Exactly solvable pieces for the SU(5) Heisenberg model on the J₁–J₂ kagome lattice, J = (1, 1/4)

SU(5) spins, each with five colours, sit on the infinite J₁–J₂ kagome lattice. Its 2D cell has three sites (A1 to A3), and A2(1,−1) is A2 shifted by (1,−1) cells. Each cell's twelve bonds form two symmetry classes:
class 1, J₁ = 1: A1–A2, A1–A2(1,−1), A1–A3, A1–A3(0,−1), A2–A3, A2–A3(−1,0) (first neighbours, making a connected net)
class 2, J₂ = 1/4: A1–A2(1,0), A1–A2(0,−1), A1–A3(−1,0), A1–A3(1,−1), A2–A3(0,−1), A2–A3(−1,1) (second neighbours, making separate nets)
H = Σ J Pᵢⱼ counts each bond once, and Pᵢⱼ swaps two sites' colours. Bound the ground-state energy per site, e.

Decimal bounds are rounded outwards (lower ones down, upper ones up). Gaps and percentages come from the printed numbers.

Let pₖ be the mean of ⟨P⟩ over class k. The classes have 2 and 2 bonds per site, so e = 2p₁ + (1/2)p₂. An operator inequality on a small piece, averaged over its symmetry copies, constrains p₁ and p₂ in any state. Minimizing e under such constraints gives a lower bound. A piece's sites are numbered as listed. The sum C of all swaps within a set equals Σ (column − row) over the boxes of its Young diagram, which has at most five rows, and subsets' diagrams combine by the Littlewood–Richardson rule. Diagrams are given by row lengths, in the order of the C terms.

Single bonds allow −1 ≤ p₁, p₂ ≤ 1, so e ≥ −5/2, with the optimum p = (−1, −1).

Stars.
(a) On the eight-arm star {A1, A2, A3, A2(1,0), A2(0,−1), A3(−1,0), A3(0,−1), A2(1,−1), A3(1,−1)}, P₁₂+P₁₃+P₁₄+P₁₅+P₁₆+P₁₇+P₁₈+P₁₉ = C(1…9) − C(2…9) has minimum −4, at [2⁴,1] [2⁴] (C = −12, −8), [3,2,2,1,1] [3,2,2,1] (C = −8, −4), [3,3,1³] [3,3,1,1] (C = −6, −2) and others, and next −3. Its bonds 1–2, 1–3, 1–7, 1–8 (class 1) and 1–4, 1–5, 1–6, 1–9 (class 2) give 4p₁ + 4p₂ ≥ −4, which the last optimum's −8 violates.
By p₁ ≥ −1 and (a), e = (3/2)p₁ + (1/8)(4p₁ + 4p₂) ≥ −3/2 − 1/2 = −2, now at p = (−1, 0).

Simplices gain nothing, as p = (−1, 0) still satisfies all 3 inequalities kept for these pieces, which aren't listed here.

Complete multipartite pieces.
(b) On the octahedron {A1, A1(1,0), A3, A3(1,−1), A2(1,0), A2(1,−1)}, P₁₃+P₁₄+P₁₅+P₁₆+P₂₃+P₂₄+P₂₅+P₂₆+P₃₅+P₃₆+P₄₅+P₄₆ = C(1…6) − C(5,6) − C(3,4) − C(1,2) has minimum −8, at [2,1⁴] [2] [1,1] [1,1] (C = −9, 1, −1, −1), up to swapping like groups of sites, and next −6, for example at [2,1⁴] [1,1] [1,1] [1,1] (C = −9, −1, −1, −1). Its six class-1 and six class-2 bonds give 6p₁ + 6p₂ ≥ −8, which the last optimum's −6 satisfies.
They gain nothing, as p = (−1, 0) still satisfies all 3 inequalities kept for these pieces. The others are 3p₁ + p₂ ≥ −4, from equal weights on the square {A1, A2, A3, A3(−1,0)} (opposite corners first); and 4p₁ + 2p₂ ≥ −6, from equal weights on the complete bipartite graph of 2 + 3 sites {A1, A2, A3, A3(−1,0), A3(0,−1)}.

Pieces with weighted inner bonds.
(c) On the triangle {A1, A2, A3(0,−1)}, 2(P₁₂+P₁₃) − P₂₃ = 2C(1…3) − 3C(2,3) has minimum −3, at [1³] [1,1] (C = −3, −1) and [2,1] [2] (C = 0, 1), and next 3, for example at [2,1] [1,1] (C = 0, −1). Its bonds 1–2, 1–3 (class 1) and 2–3 (class 2), counted with their weights, give 4p₁ − p₂ ≥ −3, which the last optimum's −4 violates.
By (a) and (c), e = (1/5)(4p₁ + 4p₂) + (3/10)(4p₁ − p₂) ≥ −4/5 − 9/10 = −17/10, now at p = (−4/5, −1/5).

Trial states give upper bounds.
A group of n sites, antisymmetrized in n colours, has P = −1 inside. Between groups of n and m sites with s colours in common, ⟨P⟩ = s/(nm).
Colour {A1, A2(0,−1), A3(0,−1), A2(1,−1)} with 1,2,3,4, {A2, A3(−1,0), A1(−1,1), A3(−1,1)} with 1,2,4,5 and {A3, A1(1,0), A1(0,1), A2(1,0)} with 1,2,3,5, and repeat by (2,0) and (0,2). Then p₁ = (12 × (−1) + 12 × 3/16)/24 = −13/32 and p₂ = (3 × (−1) + 21 × 3/16)/24 = 5/128, so e ≤ −203/256 < −0.7929.
Colour {A1, A2, A3, A1(−1,1)} with 1,2,3,4 and {A2(0,1), A3(−1,1), A1(−1,2), A2(−1,2), A3(−1,2)} with 1,2,3,4,5, and repeat by (1,0) and (1,−3). Then p₁ = (10 × (−1) + 6 × 1/5 + 2 × 1/4)/18 = −83/180 and p₂ = (3 × (−1) + 12 × 1/5 + 3 × 1/4)/18 = 1/120, so e ≤ −661/720 < −0.9180.
Random colours have e = 1/2, and the second state gains 1021/720 on that.

Each row keeps the pieces above it, except in the last column. Gaps run from the exact fractions above to the −661/720 of the second state, relative to that gain.
pieces added | inequalities kept for these pieces (the strongest for each left side) | e ≥ | gap | e ≥ from these and single bonds
single bonds | 4 | −2.5000 | 112% | −2.5000
stars | 7 | −2.0000 | 76% | −2.0000
simplices | 3 | −2.0000 | 76% | −2.5000
complete multipartite pieces | 3 | −2.0000 | 76% | −2.1667
pieces with weighted inner bonds | 48 | −1.7000 | 55% | −2.5000
The last column also rests on:
  for complete multipartite pieces, e = (3/2)p₁ + (1/12)(6p₁ + 6p₂) ≥ −3/2 − 2/3 = −13/6
Of the inequalities kept in all rows together, 56 aren't printed above, as no bound in the table needs them.

So −1.7000 ≤ e ≤ −0.9180. The second state leaves slack 197/90 in (a) and 413/360 in (c). Multiplied by 1/5 and 3/10, that is 56% and 44% of the gap of 563/720. With e ≤ −661/720, single bonds and the lettered inequalities force −0.800 ≤ p₁ ≤ −0.278; −0.722 ≤ p₂ ≤ 0.582. Separable pairs have p₁ ≥ 0, so there are entangled bonds in class 1.

Varying J₂ alone needs no new inequality. The bound is then a broken line:
J₂ | optimal p | e ≥
0 to 1 | (−4/5, −1/5) | −8/5 − (2/5)J₂
1 to 2 | (0, −1) | −2J₂